Barta's bound for the XY model on a 12-site fragment of the simple cubic lattice

For 12 spins 1/2, H = Σ (SᵢˣSⱼˣ + SᵢʸSⱼʸ) over 13 bonds: 1–2, 1–5, 2–7, 3–4, 3–10, 4–12, 5–7, 6–9, 7–8, 8–9, 8–11, 9–10, 10–12. Bound the lowest energy E with total Sᶻ = 0, and the step from E to the lowest energy with Sᶻ = 1.

Bounds are rounded outwards (lower ones down, upper ones up) unless marked “about”, and the stars' minima are rounded down. Errors and the step's range come from the printed bounds.

Rotating the sublattice {1,3,7,9,11,12} by π about z (Marshall) makes every exchange element −1/2, so E ≥ min Hψ/ψ for any ψ > 0 on the 924 configurations with 6 spins down. If a counts antiparallel bonds, ψ = 1 has Hψ/ψ = −0.5a. As a is at most 13 and averages 13×2×6×6/(12×11) = 78/11, −6.5 ≤ E ≤ −3.545.

Take ψ = tᵃ with t = 1.19. Exchanging an antiparallel bond's spins adds −½t^(the change in a) to the diagonal energy. The worst configuration at each a:
a | configurations | down spins of the worst | Hψ/ψ
13 | 2 | {2,4,5,6,8,10} | −½(6t⁻² + 4t⁻³ + 3t⁻⁴) ≥ −4.054
12 | 6 | {1,4,6,7,10,11} | −½(2 + 6t⁻² + 4t⁻³) ≥ −4.306
11 | 16 | {2,4,5,9,10,11} | −½(3 + 4t⁻¹ + 4t⁻²) ≥ −4.594
10 | 46 | {1,4,7,8,9,10} | −½(2t² + 4t⁻¹ + 4t⁻²) ≥ −4.510
9 | 118 | {1,3,4,6,7,8} | −½(t³ + t² + 3 + 2t⁻¹ + 2t⁻²) ≥ −4.598
8 | 164 | {1,2,3,4,8,9} | −½(2t² + 2t + 4) ≥ −4.607
7 | 240 | {2,3,4,6,7,8} | −½(2t³ + 2t² + 3) ≥ −4.602
6 | 190 | {2,3,7,8,9,10} | −½(2t³ + 4t²) ≥ −4.518
5 | 78 | {1,2,3,6,9,10} | −½(t⁴ + 2t³ + 2t²) ≥ −4.104
4 | 46 | {1,2,3,5,7,10} | −½(t⁴ + 2t² + t) ≥ −3.014
3 | 16 | {1…5,7} | −½(t⁴ + t³ + t²) ≥ −2.554
1 | 2 | {1,2,5,7,8,11} | −½(t⁴) ≥ −1.003
So E ≥ −4.607. Raising t worsens the row a = 8, and lowering it a = 11. Numerically, those values of a hold 17% and 12% of the true state's weight.

For comparison, a star of d bonds with Sᶻ = m has its lowest level at −Δ/4 − ½√((d+1)²/4 + (Δ² − 1)m²) if |m| ≤ (d − 1)/2, where Δ = 0 is the zz coupling. Its polarized states, at Δd/4, lie higher. H is the sum of the stars of 1, 2 and 3 bonds around {1,3,7,9,11,12}, with the minima −2/4, −½√(1.5² − 1×0.5²) and −4/4, so E ≥ −0.5 − 3×0.708 − 2×1 = −4.624.

The eigenvector certifies −4.16233 ≤ E ≤ −4.16232. Barta's and Rayleigh's bounds, each optimized, with parameters counted after symmetry and errors relative to that upper end:
  tᵃ (1 parameter): −4.600 (11%) and −3.916 (5.9%)
  a factor per bond (5 parameters): −4.450 (6.9%) and −3.955 (5.0%)
  + pairs at distance 2 (11 parameters): −4.234 (1.7%) and −4.134 (0.68%)
  + all pairs (21 parameters): −4.223 (1.5%) and −4.16160 (0.017%)
Rayleigh's best t is about 1.260, and at its unrounded value Barta's bound is about −5.2.

With 5 spins down, such functions give [−4.028, −3.96]. So by them alone the step lies between −4.028 + 4.1616 = 0.1336 and −3.96 + 4.223 = 0.263. That sector's eigenvector certifies [−3.96315, −3.96314], and the two eigenvectors narrow the difference to [0.19917, 0.19919].